Anticommuting sets for ten Majorana fermions with seven couplings

The γᵢ are Hermitian, with γᵢγⱼ + γⱼγᵢ = 2δᵢⱼ, and act on 32 states, of both fermion parities. A string is a Hermitian product such as iγ₁γ₂, and squares to 1. Enclose the lowest eigenvalue E₀ of
  (a) H = −2iγ₁γ₅ + iγ₂γ₈ − iγ₃γ₈ + 2iγ₄γ₉ − 2γ₂γ₄γ₇γ₉ + γ₃γ₅γ₉γ₁₀ + γ₄γ₅γ₆γ₈
  (b) H = −iγ₁γ₅ + iγ₂γ₈ − iγ₃γ₈ + iγ₄γ₉ − γ₂γ₄γ₇γ₉ − γ₃γ₅γ₉γ₁₀ + γ₄γ₅γ₆γ₈
  (c) H = 3iγ₁γ₅ + iγ₂γ₈ + 3iγ₃γ₈ − 3iγ₄γ₉ − γ₂γ₄γ₇γ₉ + γ₃γ₅γ₉γ₁₀ + 2γ₄γ₅γ₆γ₈

Bounds are rounded outwards (lower ones down, upper ones up). Percentages come from the rounded numbers as printed.

(a) Giving each term its own lowest eigenvalue, E₀ ≥ −10. These terms anticommute:
  iγ₁γ₅ with γ₃γ₅γ₉γ₁₀, γ₄γ₅γ₆γ₈
  iγ₂γ₈ with iγ₃γ₈, γ₂γ₄γ₇γ₉, γ₄γ₅γ₆γ₈
  iγ₃γ₈ with γ₃γ₅γ₉γ₁₀, γ₄γ₅γ₆γ₈
  iγ₄γ₉ with γ₃γ₅γ₉γ₁₀, γ₄γ₅γ₆γ₈
  γ₂γ₄γ₇γ₉ with γ₃γ₅γ₉γ₁₀, γ₄γ₅γ₆γ₈
  γ₃γ₅γ₉γ₁₀ with γ₄γ₅γ₆γ₈
A sum Σ aP of mutually anticommuting strings squares to Σ a², so it is at least −√(Σ a²). Splitting the terms into such groups,
  iγ₂γ₈ + γ₄γ₅γ₆γ₈ − 2γ₂γ₄γ₇γ₉ ≥ −√(1 + 1 + 4) = −√6
  2iγ₄γ₉ + γ₃γ₅γ₉γ₁₀ ≥ −√(4 + 1) = −√5
  −2iγ₁γ₅ − iγ₃γ₈ ≥ −3 (term by term)
and E₀ ≥ −3 − √5 − √6 ≥ −7.6856.

Putting a = ⟨P⟩ gives Σ⟨P⟩² ≤ 1 on any such set. These inequalities can be added with weights, even where the sets overlap. The weighted sets
  1 × {iγ₂γ₈, iγ₃γ₈, γ₄γ₅γ₆γ₈}
  2 × {iγ₂γ₈, γ₂γ₄γ₇γ₉, γ₄γ₅γ₆γ₈}
  2 × {iγ₁γ₅, γ₃γ₅γ₉γ₁₀, γ₄γ₅γ₆γ₈}
  2 × {iγ₄γ₉, γ₃γ₅γ₉γ₁₀, γ₄γ₅γ₆γ₈}
add up to 2⟨iγ₁γ₅⟩² + 3⟨iγ₂γ₈⟩² + ⟨iγ₃γ₈⟩² + 2⟨iγ₄γ₉⟩² + 2⟨γ₂γ₄γ₇γ₉⟩² + 4⟨γ₃γ₅γ₉γ₁₀⟩² + 7⟨γ₄γ₅γ₆γ₈⟩² ≤ 7. By Cauchy–Schwarz, with each squared coupling divided by its coefficient in that sum,
  ⟨H⟩² ≤ 7·(4/2 + 1/3 + 1 + 4/2 + 4/2 + 1/4 + 1/7) = 649/12,
so E₀ ≥ −7.3542.

For an upper bound, start from the uniform mixture with iγ₁γ₅ = iγ₃γ₈ = 1, iγ₂γ₇ = iγ₄γ₉ = −1. With c = cos θ and s = sin θ, U = exp(iθG/2) has U†PU = cP + i·sPG if P anticommutes with G. Apply U for
  G = iγ₂γ₃, c₁ = 24/25, s₁ = 7/25
Only products of the fixed strings have nonzero means in the starting state, so ⟨iγ₁γ₅⟩ = 1, ⟨iγ₂γ₈⟩ = −s₁ = −7/25, ⟨iγ₃γ₈⟩ = ⟨γ₂γ₄γ₇γ₉⟩ = c₁ = 24/25, ⟨iγ₄γ₉⟩ = −1, ⟨γ₃γ₅γ₉γ₁₀⟩ = ⟨γ₄γ₅γ₆γ₈⟩ = 0. This gives ⟨H⟩ = −2 − 7/25 − 24/25 + 2·(−1) − 2·(24/25) = −7.16.

Hence −7.3542 ≤ E₀ ≤ −7.16, a gap of 2.7% of the trial energy's depth below the spectrum's mean (at 0). Numerically (uncertified) E₀ ≈ −7.3060, so the upper bound has 75% of the slack.

(b) Term by term, E₀ ≥ −7. Grouping the terms,
  iγ₂γ₈ − iγ₃γ₈ ≥ −√(1 + 1) = −√2
  γ₄γ₅γ₆γ₈ + iγ₄γ₉ − γ₃γ₅γ₉γ₁₀ ≥ −√(1 + 1 + 1) = −√3
  −iγ₁γ₅ − γ₂γ₄γ₇γ₉ ≥ −2 (term by term)
and E₀ ≥ −2 − √2 − √3 ≥ −5.1463.

The weighted sets
  1 × {iγ₂γ₈, iγ₃γ₈, γ₄γ₅γ₆γ₈}
  1 × {iγ₂γ₈, γ₂γ₄γ₇γ₉, γ₄γ₅γ₆γ₈}
  1 × {iγ₁γ₅, γ₃γ₅γ₉γ₁₀, γ₄γ₅γ₆γ₈}
  1 × {iγ₄γ₉, γ₃γ₅γ₉γ₁₀, γ₄γ₅γ₆γ₈}
add up to ⟨iγ₁γ₅⟩² + 2⟨iγ₂γ₈⟩² + ⟨iγ₃γ₈⟩² + ⟨iγ₄γ₉⟩² + ⟨γ₂γ₄γ₇γ₉⟩² + 2⟨γ₃γ₅γ₉γ₁₀⟩² + 4⟨γ₄γ₅γ₆γ₈⟩² ≤ 4. By Cauchy–Schwarz,
  ⟨H⟩² ≤ 4·(1 + 1/2 + 1 + 1 + 1 + 1/2 + 1/4) = 21,
so E₀ ≥ −√21 ≥ −4.5826.

For an upper bound, start from the uniform mixture with iγ₁γ₅ = iγ₃γ₈ = 1, iγ₂γ₇ = iγ₄γ₉ = −1. Apply U in turn for
  G = iγ₂γ₃, c₁ = 15/17, s₁ = 8/17
  G = γ₁γ₃γ₉γ₁₀, c₂ = 24/25, s₂ = 7/25
  G = γ₅γ₆γ₈γ₉, c₃ = 40/41, s₃ = −9/41
Then ⟨iγ₁γ₅⟩ = c₂c₃ = 192/205, ⟨iγ₂γ₈⟩ = −s₁c₃ = −320/697, ⟨iγ₃γ₈⟩ = ⟨γ₂γ₄γ₇γ₉⟩ = c₁c₂c₃ = 576/697, ⟨iγ₄γ₉⟩ = −c₂c₃ = −192/205, ⟨γ₃γ₅γ₉γ₁₀⟩ = s₂ = 7/25, ⟨γ₄γ₅γ₆γ₈⟩ = c₂s₃ = −216/1025. This gives ⟨H⟩ = −192/205 − 320/697 − 576/697 − 192/205 − 576/697 − 7/25 − 216/1025 ≤ −4.4758.

Hence −4.5826 ≤ E₀ ≤ −4.4758, a gap of 2.4% of the trial energy's depth below the spectrum's mean (at 0). Numerically E₀ ≈ −4.4906, so the lower bound has 86% of the slack.

(c) Term by term, E₀ ≥ −14. Grouping the terms,
  iγ₂γ₈ + 3iγ₃γ₈ ≥ −√(1 + 9) = −√10
  2γ₄γ₅γ₆γ₈ − 3iγ₄γ₉ + γ₃γ₅γ₉γ₁₀ ≥ −√(4 + 9 + 1) = −√14
  3iγ₁γ₅ − γ₂γ₄γ₇γ₉ ≥ −4 (term by term)
and E₀ ≥ −4 − √10 − √14 ≥ −10.9040.

The weighted sets
  3 × {iγ₂γ₈, iγ₃γ₈, γ₄γ₅γ₆γ₈}
  1 × {iγ₂γ₈, γ₂γ₄γ₇γ₉, γ₄γ₅γ₆γ₈}
  3 × {iγ₁γ₅, γ₃γ₅γ₉γ₁₀, γ₄γ₅γ₆γ₈}
  3 × {iγ₄γ₉, γ₃γ₅γ₉γ₁₀, γ₄γ₅γ₆γ₈}
add up to 3⟨iγ₁γ₅⟩² + 4⟨iγ₂γ₈⟩² + 3⟨iγ₃γ₈⟩² + 3⟨iγ₄γ₉⟩² + ⟨γ₂γ₄γ₇γ₉⟩² + 6⟨γ₃γ₅γ₉γ₁₀⟩² + 10⟨γ₄γ₅γ₆γ₈⟩² ≤ 10. By Cauchy–Schwarz,
  ⟨H⟩² ≤ 10·(9/3 + 1/4 + 9/3 + 9/3 + 1 + 1/6 + 4/10) = 649/6,
so E₀ ≥ −10.4004.

For an upper bound, start from the uniform mixture with iγ₁γ₅ = iγ₃γ₈ = −1, iγ₂γ₇ = iγ₄γ₉ = 1. Apply U in turn for
  G = γ₅γ₆γ₈γ₉, c₁ = 40/41, s₁ = 9/41
  G = γ₄γ₇γ₈γ₉, c₂ = 40/41, s₂ = 9/41
Then ⟨iγ₁γ₅⟩ = −c₁ = −40/41, ⟨iγ₂γ₈⟩ = −c₁s₂ = −360/1681, ⟨iγ₃γ₈⟩ = −c₁c₂ = −1600/1681, ⟨iγ₄γ₉⟩ = c₁ = 40/41, ⟨γ₂γ₄γ₇γ₉⟩ = c₁c₂ = 1600/1681, ⟨γ₃γ₅γ₉γ₁₀⟩ = 0, ⟨γ₄γ₅γ₆γ₈⟩ = −s₁ = −9/41. This gives ⟨H⟩ = 3·(−40/41) − 360/1681 + 3·(−1600/1681) − 3·(40/41) − 1600/1681 + 2·(−9/41) ≤ −10.3140.

Hence −10.4004 ≤ E₀ ≤ −10.3140, a gap of 0.84% of the trial energy's depth below the spectrum's mean (at 0). Numerically E₀ ≈ −10.3691, so the upper bound has 64% of the slack.